Making a bootstrap see the offset charge of a Cooper-pair box with Josephson energy −2 cos φ + 0.25 cos 2φ + cos 3φ

An island has H = 4(n − g)² + V in units of e²/2C, with V = −2 cos φ + 0.25 cos 2φ + cos 3φ and offset charge g = 0.5. The phase has period 2π, and n = −i d/dφ counts Cooper pairs, with no cut-off. Bound the ground energy E₀.

Bounds, including those on the charging energy, ε and the shift, are rounded outwards (lower ones down, upper ones up). Gaps and percentages come from the printed numbers.

The charging energy is 4n² − 4n + 1. With u = exp(iφ), n − g has the same commutators as n, so squares alone can't prove more than the ground energy at g = 0. But charges are integers, which makes P = n(n − 1) nonnegative.

Subtracting
  2.2n(n − 1)
leaves the charging energy 1.8n² − 1.8n + 1, which is at least 0.55 for all real n. Its offset can only raise the energy, so E₀ ≥ 0.55 + min ε, where ε is the local energy of any exp F under 1.8n² + V. Take
  F = 0.85 cos φ − 0.14 cos 2φ − 0.03 cos 3φ
  ∂F = −0.85 sin φ + 0.28 sin 2φ + 0.09 sin 3φ
  ε = −0.7281 − 0.08696 cos φ + 0.02995 cos 2φ + 0.0856 cos 3φ − 0.06714 cos 4φ + 0.04536 cos 5φ + 0.00729 cos 6φ
A sum of squares proves ε ≥ −0.84, so E₀ ≥ −0.29. On the charge states −1, 0, 1, 2,
  H = [9, −1, 0.125, 0.5; −1, 1, −1, 0.125; 0.125, −1, 1, −1; 0.5, 0.125, −1, 9],
and the vector (0.09, 1, 1, 0.09) gives E₀ ≤ −0.079.

Level L imposes ⟨O†O⟩ ≥ 0 on products of up to L of V's exponentials, or up to L − 1 and one charge, and ⟨O†PO⟩ ≥ 0 on products of up to L − 1. The duals are checked exactly. The gap is the distance to the best upper bound, relative to the shift E₀(g) − E₀(0) ≈ 0.356.

L | free moments | lower bound without P | with P | gap | seconds
1 | 11 | −0.51 | −0.27 | 0.49 | 0.02
2 | 29 | −0.45275 | −0.09716 | 4.6×10⁻⁴ | 0.07
3 | 47 | −0.45273958 | −0.09699490 | 5.6×10⁻⁸ | 0.2

A trial state with |n| ≤ 30 gives E₀ ≤ −0.09699488. At g = 0, the last bound without P and a similar trial state put E₀(0) in [−0.45273958, −0.45273957], so the shift lies in [0.35574467, 0.35574470]. At level 2 the heaviest term with P is about 2.5 O†PO, with O ≈ 1 − 0.1u − 0.1u⁻¹, rounded to tenths and without any smaller terms.

kept at level 2 (selected cases) | lower bound | part of the full gain
no P | −0.4528 | 0%
only ⟨P⟩ ≥ 0 | −0.2274 | 63.4%
everything | −0.0972 | 100%

The last optimum without P has ⟨n⟩ = g and ⟨n(n − 1)⟩ = −0.16, which no integer charge allows.

As the offset varies:

g | E₀, from level 2 and a trial state
0.1 | [−0.42660, −0.42647]
0.2 | [−0.35236, −0.35215]
0.3 | [−0.24603, −0.24578]
0.4 | [−0.14283, −0.14242]